A renormalized lower bound for a spin-½ chain with XX, XZ, X and Z terms

Each site n ∈ ℤ has a spin ½, with Pauli matrices Xₙ, Yₙ, Zₙ, and

H = Σₙ [XₙXₙ₊₁ + XₙZₙ₊₁ + 0.5 Xₙ − Zₙ].

Bound the ground-state energy per site, e, by consistent marginals that a matrix-product tensor compresses.

Bounds are rounded outwards (lower ones down, upper ones up). Gaps come from the printed numbers.

Take the matrix-product state with A(↑) = [[10, 1], [−1, −4]] and A(↓) = [[−2, 5], [−5, 1]]. On the entries 11, 12, 22 of a symmetric M, its transfer map M → ΣAMAᵀ is [[104, 0, 26], [0, −68, 1], [26, −2, 17]], with leading eigenvalue 111.18. Contracting with the left and right fixed points [[0.784, −0.001], [−0.001, 0.216]] and [[0.784, 0.001], [0.001, 0.216]] (shown rounded) gives ⟨XₙXₙ₊₁⟩ = −0.3180, ⟨XₙZₙ₊₁⟩ = −0.4412, ⟨Xₙ⟩ = −0.2905 and ⟨Zₙ⟩ = 0.7023, so e ≤ −1.6067. Bond dimension χ = 32 gives e ≤ −1.611801. The best product state found has −1.518320, which puts the correlation energy at about 0.093481. Gaps to −1.611801, in brackets below, are fractions of that.

Minimizing the energy over density matrices of a window whose left and right marginals agree gives e ≥ −1.851 on 2 sites (256%), −1.690 on 3 (84%), −1.650 on 4 (41%), −1.633 on 5 (23%), −1.626 on 6 (15%) and −1.6198 on 7 (8.6%), the last in 3 s.

Beyond six sites, keep only ω = (1⊗W⊗1)ρ(1⊗W⊗1)ᵀ, of side 4χ², where W sends the inner spins to the product of their matrices: ↑↑ → [[99, 6], [−6, 15]], ↑↓ → [[−25, 51], [22, −9]], ↓↑ → [[−25, −22], [−51, −9]], ↓↓ → [[−21, −5], [5, −24]], and so on. If R and L multiply in one more spin's matrix on the right and on the left, the next length's ω′ ⪰ 0 has tr_right ω′ = (1⊗R)ω(1⊗R)ᵀ and tr_left ω′ = (L⊗1)ω(L⊗1)ᵀ. The true state meets all these conditions whatever the tensor, so each entry below is a lower bound on e. A column ends when it stalls, closes the gap or reaches a preset length.

sites | side of ρ | the tensor above | a χ = 3 tensor with energy −1.611702 | a χ = 4 tensor with energy −1.611780
8 | 256 | −1.6186 (7.3%), 0.2 s | −1.6186 (7.3%), 0.9 s | −1.6186 (7.3%), 3 s
12 | 4096 | −1.6142 (2.6%), 0.2 s | −1.6140 (2.4%), 2 s | −1.6140 (2.4%), 14 s
16 | 65536 | −1.6132 (1.5%), 0.3 s | −1.61265 (0.91%), 3 s | −1.61265 (0.91%), 25 s
24 | 2²⁴ | −1.61276 (1.0%), 0.6 s | −1.61199 (0.20%), 6 s | −1.61198 (0.19%), 50 s
32 | 2³² | −1.61273 (0.99%), 1 s | −1.611865 (0.068%), 6 s | not run

Compression leaves a gap of 0.000064 at best in this table, 125 times smaller than the 0.007999 of seven full sites. A random χ = 2 tensor gives −1.6146 (3.0%) on 12 sites. Altogether −1.611865 ≤ e ≤ −1.611801. The lower bound comes from the table's entry for 32 sites and χ = 3, and the upper from the state with χ = 32, by separate certificates that are not printed.

uncertified mean | optimum on 32 sites, χ = 3 | a trial state of large χ
XₙXₙ₊₁ | −0.3199 | −0.3187
XₙZₙ₊₁ | −0.4518 | −0.4518
Xₙ | −0.2982 | −0.2986
Zₙ | 0.6910 | 0.6920